From DQG towards DQG+T1+T2, one inequality at a time: thioacetone (C₃H₆S), (4e, 4o)

The model geometry is C2v, with these bond lengths in Å: C1–C2, C2–C3 1.49; C2–S 1.62; C1–H1, C1–H3, C3–H5, C3–H6 1.09; C1–H2, C3–H4 1.09. Angles: C3–C2–C1 117°, H2–C1–C2 111°, H1–C1–C2 110°. Dihedrals: H1–C1–C2–C3 −59°, C3–C2–C1–H2 180°, S–C2–C1–H2 0°. H is the Coulomb Hamiltonian of 4 electrons in the 4 natural orbitals of a ¹A₁ CASSCF/def2-SVP solution, with 18 inner orbitals (9 a₁, 1 a₂, 2 b₁, 6 b₂) kept full. This finite model is defined by its integrals in double precision, and its lower bounds say nothing about the continuum.

Orbitals (C2v labels; main atomic weights):
1 (a₁): σ(C2–S); S 3p 52%, C2 2p 33%
2 (b₁): π(C2–S); S 3p 60%, C2 2p 38%
3 (b₁): π*(C2–S); C2 2p 56%, S 3p 39%
4 (a₁): σ*(C2–S); S 3p 42%, C2 2p 25%, C2 2s 18%

The determinant Φ with occupations |2200⟩ lies at −514.3972 hartree. E is H's lowest singlet eigenvalue, in millihartree (mEh) from there, and −E will be called the correlation energy. Starting from the DQG lower bound, how much does each short violated inequality of type T1 or T2 buy?

Energy bounds are rounded outwards (lower ones down, upper ones up). The gaps and percentages that follow come from the printed numbers.

⟨H⟩ is linear in the one- and two-electron density matrices (the moments), so its minimum under conditions that every state obeys is a lower bound, here certified in interval arithmetic. The minimizing moments are called the optimum. With annihilators a, occupations n = a†a and their total N, ⟨B†B⟩ ≥ 0 for any linear combination B of monomials aa (D), a†a† (Q) or a†a (G). For aaa (T1) or a†aa (T2), the three-electron terms cancel in ⟨B†B + BB†⟩ ≥ 0. The moments are spin-invariant, and obey the sum rules ⟨X(N − 4)⟩ = ⟨XS_z⟩ = 0 for X = 1 or a†a.

Full CI (12 ¹A₁ functions) gives a state Ψ with the leading weights |2200⟩ 0.949, |2020⟩ 0.031, |1111⟩ 0.013, |0202⟩ 0.0051, |0022⟩ 0.00058, |0220⟩ 0.00053 and occupations 1.974, 1.923, 0.078, 0.025. Ψ proves E ≤ −54.8194 and is numerically exact, so a lower bound's gap to that is its own slack. DQG gives E ≥ −56.303, a gap of 2.7% of the correlation energy, and DQG+T1+T2 gives E ≥ −54.8649 (0.083%, in 0.2 s). Each step below finds a few monomials that expose a violation in the last optimum, imposes the condition on all their combinations (a small block of its matrix), and minimizes again. Progress is given as a share of the way from DQG to DQG+T1+T2. Moments are uncertified, and those of the DQG optimum include the occupations 1.972, 1.919, 0.081, 0.028.

Step 1. The optimum violates T1 on orbitals 1 [σ(C2–S)], 2 [π(C2–S)], 3 [π*(C2–S)] and 4 [σ*(C2–S)]. Take B₁ = a₄↑a₃↑a₂↓ and B₂ = a₄↓a₄↑a₁↑ (braces are anticommutators).
rounded mean of | Ψ | DQG
{B₁†, B₁} = n₂↓n₃↑n₄↑ + (1−n₂↓)(1−n₃↑)(1−n₄↑) = 1 − n₂↓ − n₃↑ − n₄↑ + n₂↓n₃↑ + n₂↓n₄↑ + n₃↑n₄↑ | 0.0038 | 0.0027
{B₂†, B₂} = n₁↑n₄↑n₄↓ + (1−n₁↑)(1−n₄↑)(1−n₄↓) | 0.0009 | 0.0000
{B₁†, B₂} = −[n₄↑ + (1−n₄↑)]a†₂↓a†₃↑a₄↓a₁↑ = −a†₂↓a†₃↑a₄↓a₁↑ | −0.0018 | −0.0035
In the last column B₂ has a mean square of about zero, which by Cauchy–Schwarz leaves no room for such a cross term. For B = B₁ + B₂, ⟨B†B + BB†⟩ = 0.0027 + 0.0000 − 2×0.0035 = −0.0043, against 0.0011 in Ψ. Then E ≥ −56.104, up by 0.199, and 14% of the way.

Step 2. The optimum violates T1 on orbitals 2 [π(C2–S)], 3 [π*(C2–S)] and 4 [σ*(C2–S)]. Take B₁ = a₄↑a₃↑a₂↓ and B₂ = a₄↓a₃↑a₂↑.
rounded mean of | Ψ | after step 1
{B₁†, B₁} = n₂↓n₃↑n₄↑ + (1−n₂↓)(1−n₃↑)(1−n₄↑) = 1 − n₂↓ − n₃↑ − n₄↑ + n₂↓n₃↑ + n₂↓n₄↑ + n₃↑n₄↑ | 0.0038 | 0.0024
{B₂†, B₂} = n₂↑n₃↑n₄↓ + (1−n₂↑)(1−n₃↑)(1−n₄↓) | 0.0009 | 0.0001
{B₁†, B₂} = [n₃↑ + (1−n₃↑)]a†₂↓a†₄↑a₄↓a₂↑ = a†₂↓a†₄↑a₄↓a₂↑ | 0.0019 | 0.0024
For B = B₁ − B₂, the last column gives ⟨B†B + BB†⟩ = 0.0024 + 0.0001 − 2×0.0024 = −0.0023, against 0.0009 in Ψ. Then E ≥ −55.798, up by 0.306, and 35% of the way.

Step 3. The optimum violates T1 on orbitals 1 [σ(C2–S)], 2 [π(C2–S)] and 3 [π*(C2–S)]. Take B₁ = a₃↓a₂↑a₁↑ and B₂ = a₃↑a₂↑a₁↓.
rounded mean of | Ψ | after step 2
{B₁†, B₁} = n₁↑n₂↑n₃↓ + (1−n₁↑)(1−n₂↑)(1−n₃↓) = 1 − n₁↑ − n₂↑ − n₃↓ + n₁↑n₂↑ + n₁↑n₃↓ + n₂↑n₃↓ | 0.00378 | 0.00315
{B₂†, B₂} = n₁↓n₂↑n₃↑ + (1−n₁↓)(1−n₂↑)(1−n₃↑) | 0.00093 | 0.00036
{B₁†, B₂} = [n₂↑ + (1−n₂↑)]a†₁↑a†₃↓a₃↑a₁↓ = a†₁↑a†₃↓a₃↑a₁↓ | 0.00187 | 0.00214
In the last column the cross term's size exceeds the Cauchy–Schwarz limit √(0.00315×0.00036) = 0.00106. For B = B₁ − 2B₂, ⟨B†B + BB†⟩ = 0.00315 + 4×0.00036 − 4×0.00214 = −0.00397, against 0.00002 in Ψ. Then E ≥ −55.765, up by 0.033, and 37% of the way.

Step 4. The optimum violates T1 on orbitals 1 [σ(C2–S)], 2 [π(C2–S)], 3 [π*(C2–S)] and 4 [σ*(C2–S)]. Take B₁ = a₂↓a₂↑a₁↑, B₂ = a₃↓a₃↑a₁↑ and B₃ = a₄↑a₃↓a₂↑.
rounded mean of | Ψ | after step 3
{B₁†, B₁} = n₁↑n₂↑n₂↓ + (1−n₁↑)(1−n₂↑)(1−n₂↓) = 1 − n₁↑ − n₂↑ − n₂↓ + n₁↑n₂↑ + n₁↑n₂↓ + n₂↑n₂↓ | 0.9499 | 0.9486
{B₂†, B₂} = n₁↑n₃↑n₃↓ + (1−n₁↑)(1−n₃↑)(1−n₃↓) | 0.0360 | 0.0383
{B₃†, B₃} = n₂↑n₃↓n₄↑ + (1−n₂↑)(1−n₃↓)(1−n₄↑) | 0.0085 | 0.0078
{B₁†, B₂} = [n₁↑ + (1−n₁↑)]a†₂↑a†₂↓a₃↓a₃↑ = a†₂↑a†₂↓a₃↓a₃↑ | −0.1728 | −0.1771
{B₁†, B₃} = −[n₂↑ + (1−n₂↑)]a†₁↑a†₂↓a₄↑a₃↓ = −a†₁↑a†₂↓a₄↑a₃↓ | −0.0649 | −0.0663
{B₂†, B₃} = −[n₃↓ + (1−n₃↓)]a†₁↑a†₃↑a₄↑a₂↑ = −a†₁↑a†₃↑a₄↑a₂↑ | 0.0161 | 0.0170
For B = B₁ + 9B₂ − 11B₃, the last column gives ⟨B†B + BB†⟩ = 0.9486 + 81×0.0383 + 121×0.0078 − 18×0.1771 + 22×0.0663 − 198×0.0170 = −0.1005, against 0.0240 in Ψ. Then E ≥ −55.595, up by 0.170, and 49% of the way.

Step 5. The optimum violates T1 on orbitals 1 [σ(C2–S)], 2 [π(C2–S)], 3 [π*(C2–S)] and 4 [σ*(C2–S)]. Take B₁ = a₃↓a₃↑a₁↑, B₂ = a₃↑a₂↓a₁↑, B₃ = a₄↑a₃↑a₂↓ and B₄ = a₄↑a₁↓a₁↑.
rounded mean of | Ψ | after step 4
{B₁†, B₁} = n₁↑n₃↑n₃↓ + (1−n₁↑)(1−n₃↑)(1−n₃↓) = 1 − n₁↑ − n₃↑ − n₃↓ + n₁↑n₃↑ + n₁↑n₃↓ + n₃↑n₃↓ | 0.03603 | 0.03795
{B₂†, B₂} = n₁↑n₂↓n₃↑ + (1−n₁↑)(1−n₂↓)(1−n₃↑) | 0.00846 | 0.00856
{B₃†, B₃} = n₂↓n₃↑n₄↑ + (1−n₂↓)(1−n₃↑)(1−n₄↑) | 0.00378 | 0.00383
{B₄†, B₄} = n₁↑n₁↓n₄↑ + (1−n₁↑)(1−n₁↓)(1−n₄↑) | 0.00087 | 0.00079
{B₁†, B₂} = −[n₁↑n₃↑ − (1−n₁↑)(1−n₃↑)]a†₃↓a₂↓ = (1 − n₁↑ − n₃↑)a†₃↓a₂↓ | −0.00083 | −0.00416
{B₁†, B₃} = [n₃↑ + (1−n₃↑)]a†₁↑a†₃↓a₄↑a₂↓ = a†₁↑a†₃↓a₄↑a₂↓ | −0.01073 | −0.01187
{B₁†, B₄} = [n₁↑ + (1−n₁↑)]a†₃↑a†₃↓a₄↑a₁↓ = a†₃↑a†₃↓a₄↑a₁↓ | 0.00015 | 0.00006
{B₂†, B₃} = [n₂↓n₃↑ − (1−n₂↓)(1−n₃↑)]a†₁↑a₄↑ = −(1 − n₂↓ − n₃↑)a†₁↑a₄↑ | −0.00003 | −0.00032
{B₂†, B₄} = [n₁↑ + (1−n₁↑)]a†₂↓a†₃↑a₄↑a₁↓ = a†₂↓a†₃↑a₄↑a₁↓ | −0.00270 | −0.00260
{B₃†, B₄} = [n₄↑ + (1−n₄↑)]a†₂↓a†₃↑a₁↓a₁↑ = a†₂↓a†₃↑a₁↓a₁↑ | 0.00003 | −0.00032
For B = B₁ + B₂ + 2B₃ + 2B₄, the last column gives ⟨B†B + BB†⟩ = 0.03795 + 0.00856 + 4×0.00383 + 4×0.00079 − 2×0.00416 − 4×0.01187 + 4×0.00006 − 4×0.00032 − 4×0.00260 − 8×0.00032 = −0.00481, against 0.00843 in Ψ. Then E ≥ −55.548, up by 0.047, and 52% of the way.

Step 6. The optimum violates T1 on orbitals 1 [σ(C2–S)], 2 [π(C2–S)], 3 [π*(C2–S)] and 4 [σ*(C2–S)]. Take B₁ = a₄↑a₃↓a₃↑, B₂ = a₄↑a₂↓a₂↑ and B₃ = a₃↓a₂↑a₁↑.
rounded mean of | Ψ | after step 5
{B₁†, B₁} = n₃↑n₃↓n₄↑ + (1−n₃↑)(1−n₃↓)(1−n₄↑) = 1 − n₃↑ − n₃↓ − n₄↑ + n₃↑n₃↓ + n₃↑n₄↑ + n₃↓n₄↑ | 0.94993 | 0.94869
{B₂†, B₂} = n₂↑n₂↓n₄↑ + (1−n₂↑)(1−n₂↓)(1−n₄↑) | 0.03603 | 0.03715
{B₃†, B₃} = n₁↑n₂↑n₃↓ + (1−n₁↑)(1−n₂↑)(1−n₃↓) | 0.00378 | 0.00385
{B₁†, B₂} = [n₄↑ + (1−n₄↑)]a†₃↑a†₃↓a₂↓a₂↑ = a†₃↑a†₃↓a₂↓a₂↑ | −0.17283 | −0.17365
{B₁†, B₃} = −[n₃↓ + (1−n₃↓)]a†₃↑a†₄↑a₂↑a₁↑ = −a†₃↑a†₄↑a₂↑a₁↑ | −0.04336 | −0.04770
{B₂†, B₃} = −[n₂↑ + (1−n₂↑)]a†₂↓a†₄↑a₃↓a₁↑ = −a†₂↓a†₄↑a₃↓a₁↑ | 0.01073 | 0.01182
For B = B₁ + 9B₂ − 16B₃, the last column gives ⟨B†B + BB†⟩ = 0.94869 + 81×0.03715 + 256×0.00385 − 18×0.17365 + 32×0.04770 − 288×0.01182 = −0.06002, against 0.02238 in Ψ. Then E ≥ −55.516, up by 0.032, and 55% of the way.

Step 7. The optimum violates T1 on orbitals 1 [σ(C2–S)], 2 [π(C2–S)], 3 [π*(C2–S)] and 4 [σ*(C2–S)]. Take B₁ = a₄↑a₂↓a₂↑, B₂ = a₄↑a₃↓a₂↑, B₃ = a₃↓a₂↑a₁↑ and B₄ = a₄↓a₄↑a₁↑.
rounded mean of | Ψ | after step 6
{B₁†, B₁} = n₂↑n₂↓n₄↑ + (1−n₂↑)(1−n₂↓)(1−n₄↑) = 1 − n₂↑ − n₂↓ − n₄↑ + n₂↑n₂↓ + n₂↑n₄↑ + n₂↓n₄↑ | 0.03603 | 0.03708
{B₂†, B₂} = n₂↑n₃↓n₄↑ + (1−n₂↑)(1−n₃↓)(1−n₄↑) | 0.00846 | 0.00854
{B₃†, B₃} = n₁↑n₂↑n₃↓ + (1−n₁↑)(1−n₂↑)(1−n₃↓) | 0.00378 | 0.00400
{B₄†, B₄} = n₁↑n₄↑n₄↓ + (1−n₁↑)(1−n₄↑)(1−n₄↓) | 0.00087 | 0.00084
{B₁†, B₂} = [n₂↑n₄↑ − (1−n₂↑)(1−n₄↑)]a†₂↓a₃↓ = −(1 − n₂↑ − n₄↑)a†₂↓a₃↓ | −0.00083 | −0.00092
{B₁†, B₃} = −[n₂↑ + (1−n₂↑)]a†₂↓a†₄↑a₃↓a₁↑ = −a†₂↓a†₄↑a₃↓a₁↑ | 0.01073 | 0.01155
{B₁†, B₄} = −[n₄↑ + (1−n₄↑)]a†₂↑a†₂↓a₄↓a₁↑ = −a†₂↑a†₂↓a₄↓a₁↑ | −0.00020 | 0.00002
{B₂†, B₃} = [n₂↑n₃↓ − (1−n₂↑)(1−n₃↓)]a†₄↑a₁↑ = −(1 − n₂↑ − n₃↓)a†₄↑a₁↑ | 0.00003 | 0.00024
{B₂†, B₄} = −[n₄↑ + (1−n₄↑)]a†₂↑a†₃↓a₄↓a₁↑ = −a†₂↑a†₃↓a₄↓a₁↑ | 0.00270 | 0.00266
{B₃†, B₄} = [n₁↑ + (1−n₁↑)]a†₂↑a†₃↓a₄↓a₄↑ = a†₂↑a†₃↓a₄↓a₄↑ | 0.00002 | −0.00018
For B = B₁ + 2B₂ − 3B₃ − 5B₄, the last column gives ⟨B†B + BB†⟩ = 0.03708 + 4×0.00854 + 9×0.00400 + 25×0.00084 − 4×0.00092 − 6×0.01155 − 10×0.00002 − 12×0.00024 − 20×0.00266 − 30×0.00018 = −0.00642, against 0.00618 in Ψ. Then E ≥ −55.508, up by 0.008, and 55% of the way.

Step 8. The optimum violates T1 on orbitals 1 [σ(C2–S)], 2 [π(C2–S)], 3 [π*(C2–S)] and 4 [σ*(C2–S)]. Take B₁ = a₃↑a₁↓a₁↑, B₂ = a₄↓a₃↑a₁↑, B₃ = a₄↓a₂↑a₁↑ and B₄ = a₃↓a₃↑a₂↑.
rounded mean of | Ψ | after step 7
{B₁†, B₁} = n₁↑n₁↓n₃↑ + (1−n₁↑)(1−n₁↓)(1−n₃↑) = 1 − n₁↑ − n₁↓ − n₃↑ + n₁↑n₁↓ + n₁↑n₃↑ + n₁↓n₃↑ | 0.03592 | 0.03665
{B₂†, B₂} = n₁↑n₃↑n₄↓ + (1−n₁↑)(1−n₃↑)(1−n₄↓) | 0.00857 | 0.00903
{B₃†, B₃} = n₁↑n₂↑n₄↓ + (1−n₁↑)(1−n₂↑)(1−n₄↓) | 0.00389 | 0.00451
{B₄†, B₄} = n₂↑n₃↑n₃↓ + (1−n₂↑)(1−n₃↑)(1−n₃↓) | 0.00087 | 0.00082
{B₁†, B₂} = −[n₁↑n₃↑ − (1−n₁↑)(1−n₃↑)]a†₁↓a₄↓ = (1 − n₁↑ − n₃↑)a†₁↓a₄↓ | −0.00179 | −0.00194
{B₁†, B₃} = [n₁↑ + (1−n₁↑)]a†₁↓a†₃↑a₄↓a₂↑ = a†₁↓a†₃↑a₄↓a₂↑ | −0.01073 | −0.01154
{B₁†, B₄} = −[n₃↑ + (1−n₃↑)]a†₁↑a†₁↓a₃↓a₂↑ = −a†₁↑a†₁↓a₃↓a₂↑ | 0.00003 | 0.00019
{B₂†, B₃} = [n₁↑n₄↓ − (1−n₁↑)(1−n₄↓)]a†₃↑a₂↑ = −(1 − n₁↑ − n₄↓)a†₃↑a₂↑ | −0.00018 | −0.00010
{B₂†, B₄} = [n₃↑ + (1−n₃↑)]a†₁↑a†₄↓a₃↓a₂↑ = a†₁↑a†₄↓a₃↓a₂↑ | −0.00270 | −0.00263
{B₃†, B₄} = −[n₂↑ + (1−n₂↑)]a†₁↑a†₄↓a₃↓a₃↑ = −a†₁↑a†₄↓a₃↓a₃↑ | 0.00015 | −0.00034
For B = B₁ + 2B₂ + 3B₃ + 6B₄, the last column gives ⟨B†B + BB†⟩ = 0.03665 + 4×0.00903 + 9×0.00451 + 36×0.00082 − 4×0.00194 − 6×0.01154 + 12×0.00019 − 12×0.00010 − 24×0.00263 − 36×0.00034 = −0.00840, against 0.00379 in Ψ. Then E ≥ −55.501, up by 0.007, and 56% of the way.

Some later steps, taken in the same way:
step | type | the block's lowest eigenvalue | E ≥ | of the way | gap over −E
10 | T1 | −0.000082 | −55.486 | 57% | 1.2%
15 | T1 | −0.000025 | −55.482 | 57% | 1.2%
20 | T1 | −0.000010 | −55.477 | 57% | 1.2%
25 | T1 | −0.000002 | −55.473 | 58% | 1.2%

At step 10, withdrawing the block of step 1, 2, 3, 4, 5, 6, 7 or 8 would cost under 0.001, 0.007, 0.003, under 0.001, 0.020, under 0.001, 0.004 or 0.003 mEh. After step 25 the search finds nothing more to add. After step 25, the whole matrices still have an eigenvalue of −0.00015 in T1 and −0.00083 in T2.